Quantum bond vibrations in an acyclic C₁₄H₁₆ skeleton

In a Su–Schrieffer–Heeger model without Coulomb terms, 14 π electrons in all, each of spin ½, move on 14 carbon atoms, bonded along 1–2–3–4–5–6–7–8–9, 3–13–14, 5–12, 6–11, 7–10. The one-electron matrix h has −t on each of the 13 bonds, and each t is the coordinate of its own untruncated oscillator, with the potential (t − 1)²/κ and the quantum ω. In units of an unstrained bond's hopping, κ = 0.5 and ω = 0.05. Enclose the ground energy E, counted from the free oscillators' zero-point energy.

Bounds are rounded outwards (lower ones down, upper ones up), and both terms of a bond's energy are rounded so as to lower it. The tables' gaps come from the printed numbers.

At t = 1, det(x + h) = (x − 1)(x + 1)(x⁴ − 4x² + 1)(x⁸ − 8x⁶ + 17x⁴ − 10x² + 1). The occupied Hückel levels are −2.232, −1.932, −1.464, −1.000, −0.865, −0.518, −0.354, which before rounding give −16.729. A Lewis structure that doubles 1–2, 3–4, 5–12, 6–11, 7–10, 8–9, 13–14, at t = 1.5, gives E ≤ −7·2.5 = −17.5.

At any geometry the electrons' energy is at least −tr|X|, with X = h − μ, and tr|X| ≤ tr(A + XA⁻¹X)/2 for every matrix A > 0. That is quadratic in the t's, so H lies above a set of softened harmonic oscillators. For μ = 0 and a diagonal A, each atom adds −A/2. A bond gains −ct², with c the mean of 1/A on its two atoms, and its ground energy is −c/(1 − κc) + (ω/2)(√(1 − κc) − 1).
A = 1.9, as in McClelland's bound, gives E ≥ −14·0.95 − 13(0.7143 + 0.0036) = −22.6327. Better, take A = 1.4 on the six atoms with one bond, 1.9 on the four atoms with two bonds and 2.3 on the four atoms with three bonds:
three bonds of type 1–2: c = 165/266, 1 − κc = 367/532, energy −0.8992 − 0.0043
three bonds of type 1–3: c = 185/322, 1 − κc = 459/644, energy −0.8062 − 0.0039
five bonds of type 2–3: c = 210/437, 1 − κc = 332/437, energy −0.6326 − 0.0033
two bonds of type 3–3: c = 10/23, 1 − κc = 18/23, energy −0.5556 − 0.0029
So E ≥ −(6·1.4 + 4·1.9 + 4·2.3)/2 − 3·0.9035 − 3·0.8101 − 5·0.6359 − 2·0.5585 = −22.0373.

From above, relaxing the bonds to t = 1 + κp, with p the bond order, moves the levels to −2.84, −2.50, −1.95, −1.46, −1.28, −0.83, −0.60, at an elastic cost of 3.115. From the unrounded levels, that determinant gives E ≤ −19.787, and mixing in states with one phonon and one electron–hole pair gives E ≤ −19.800 (30 ms). The unrounded levels' HOMO–LUMO gap goes from 0.707 to 1.194. The tables give upper minus lower bound relative to the upper bound's gain over Hückel, here 3.071. The choice A = |X|, with μ at the Fermi level, makes the inequality exact at one geometry. At the relaxed one its diagonal is 1.34, 1.79, 1.99, 1.59, 2.08, 2.04, 2.06, 1.78, 1.37, 1.25, 1.27, 1.20, 1.79, 1.34. The first two rows are worked above, and each later bound is a separate certificate with a full matrix A.
A | E ≥ | gap
a number | −22.6327 | 92%
by number of bonds | −22.0373 | 73%
|X| with every t ≈ 1.32 | −20.160 | 12%
|X| at the relaxed geometry | −19.856 | 1.8%
optimized (20 ms) | −19.855 | 1.8%

At the relaxed geometry the comparison potential touches the true one and is convex, so for classical nuclei that geometry is the global minimum (to 10⁻⁶ in energy). The optimized A leaves frequencies of 0.68, 0.72, 0.74, 0.74, 0.75, 0.77, 0.78, 0.82, 0.85, 0.85, 0.87, 0.87, 0.88 times ω. Against the determinant it loses 0.068, 0.39% of that in the potential's minimum and 99.61% in zero-point energy, while the phonon admixture gains 0.013. Uncertified:
bonds | Hückel p | relaxed t | mean t in the lower bound
1–2, 13–14 | 0.89 | 1.46 | 1.46
2–3, 3–13 | 0.43 | 1.19 | 1.19
3–4 | 0.72 | 1.39 | 1.39
4–5 | 0.47 | 1.21 | 1.21
5–6 | 0.37 | 1.16 | 1.16
5–12 | 0.79 | 1.42 | 1.42
6–7 | 0.38 | 1.17 | 1.17
6–11 | 0.84 | 1.44 | 1.44
7–8 | 0.41 | 1.18 | 1.18
7–10 | 0.82 | 1.44 | 1.43
8–9 | 0.91 | 1.47 | 1.46

one change | range of relaxed t | E ≥, relaxed A | E ≥, optimized A | E ≤ | gap
ω = 0.03 | as above | −19.829 | −19.829 | −19.795 | 1.1%
ω = 0.3 | as above | −20.194 | −20.185 | −19.857 | 10%
ω = 0.5 | as above | −20.465 | −20.441 | −19.896 | 17%
ω = 1 | as above | −21.143 | −21.054 | −19.976 | 33%
κ = 0.1 | 1.04 to 1.09 | −17.348 | −17.348 | −17.334 | 2.3%
κ = 0.2 | 1.07 to 1.18 | −17.970 | −17.970 | −17.944 | 2.1%
κ = 0.3 | 1.10 to 1.28 | −18.595 | −18.595 | −18.558 | 2.0%
κ = 1.2 | 1.33 to 2.15 | −24.360 | −24.359 | −24.259 | 1.3%
κ = 1.5 | 1.39 to 2.44 | −26.327 | −26.326 | −26.214 | 1.2%